A local average in the Blume–Emery–Griffiths model on the Cairo pentagonal lattice

The infinite Cairo pentagonal lattice has sites A to F in each cell (x,y). The bonds are A–B, A–C, A–E(0,−1), B–C(1,0), B–D, B–F(0,−1), C–E, D–E, D–F, E–F(−1,0) and their translates, where a bare letter means cell 0. Each site has a spin σ = +1, 0 or −1. The Boltzmann weight has a factor 2^(σᵢσⱼ) · (1/3)^(σᵢ²σⱼ²) for each bond and 2^(σᵢ²) for each site. Bound ⟨σᵢ²⟩ on site A, averaged over the lattice's symmetries, in any periodic Gibbs state.

Bounds are rounded outwards (lower ones down, upper ones up), and the gaps between them come from the printed numbers.

Averaging over lattice symmetries and reversing all spins keeps a state Gibbs. In a Gibbs state any finite set of free sites has Boltzmann probabilities given its boundary (the Dobrushin–Lanford–Ruelle equations), but the boundary's distribution is unknown. So any quantity's average lies between its least and greatest conditional mean, and terms that average to zero by symmetry may be added to it first. The tables give these conditional means, with one boundary state for each distinct row of means, and in each ⟨X⟩ is the wanted average.

Let site 0 = A be free, with the boundary 1 = B, 2 = C, 3 = E(0,−1). Take X = σ₀² and Y = σ₂². By symmetry ⟨X⟩ = ⟨Y⟩.
boundary | odds +:0:− | X | Y | X − (1/7)(X − Y) | X − (3/20)(X − Y)
+++ | 64:108:1 | 65/173 | 1 | 0.465 | 0.469
++0 | 16:18:1 | 17/35 | 1 | 0.559 | 0.563
++− | 4:27:1 | 5/32 | 1 | 0.277 | 0.283
+0+ | 16:18:1 | 17/35 | 0 | 0.416 | 0.413
+00 | 4:3:1 | 5/8 | 0 | 0.536 | 0.531
+0− | 2:9:2 | 4/13 | 0 | 24/91 | 0.262
+−0 | 2:9:2 | 4/13 | 1 | 0.407 | 0.412
0+0 | 4:3:1 | 5/8 | 1 | 0.679 | 109/160
000 | 2:1:2 | 4/5 | 0 | 0.686 | 0.680
X − (1/7)(X − Y) is least at +0−, so ⟨X⟩ ≥ 24/91. X − (3/20)(X − Y) is greatest at 0+0, so ⟨X⟩ ≤ 109/160.

Using every such identity gives a linear program for the boundary states' probabilities. Each row below adds one set of free sites, which replaces any that it contains. Gaps are relative to |⟨σᵢ²⟩ − 2/3|, the distance from random states, which is 0.115 at the last row's midpoint.
region added | unknowns | ⟨σᵢ²⟩ ≥ | ⟨σᵢ²⟩ ≤ | gap | time
each single site | 24 | 0.495 | 0.587 | 80% | 0.01 s
A, C | 31 | 0.529 | 0.576 | 41% | <0.01 s
A, B | 139 | 0.541 | 0.566 | 22% | 0.03 s
A, B, C(1,0) | 213 | 0.544 | 0.562 | 16% | 0.04 s
B(−1,0), A, C | 561 | 0.5478 | 0.5544 | 5.7% | 0.3 s
F(−1,−1), B(−1,0), A, C | 561 | 0.5483 | 0.5539 | 4.9% | 0.5 s
F(0,−1), A, B, A(1,0), C(1,0) | 1,094 | 0.5498 | 0.5528 | 2.6% | 4 s

In row 5, the range is [0.3216, 0.7490] from one region and its own symmetries alone, [0.5039, 0.5891] with identities between single sites and [0.5453, 0.5569] with those between pairs. The largest shifts, in total variation, that each neighbour alone can cause in a site's distribution sum to as much as 4×3/8 = 1.50, so Dobrushin's criterion does not apply. With the weight 2^(σᵢσⱼ) changed to w^(σᵢσⱼ), row 5 gives [0.5229, 0.5254] at w = 5/4, [0.5297, 0.5321] at w = 3/2, [0.5834, 0.6519] at w = 3 and [0.6306, 0.8851] at w = 5.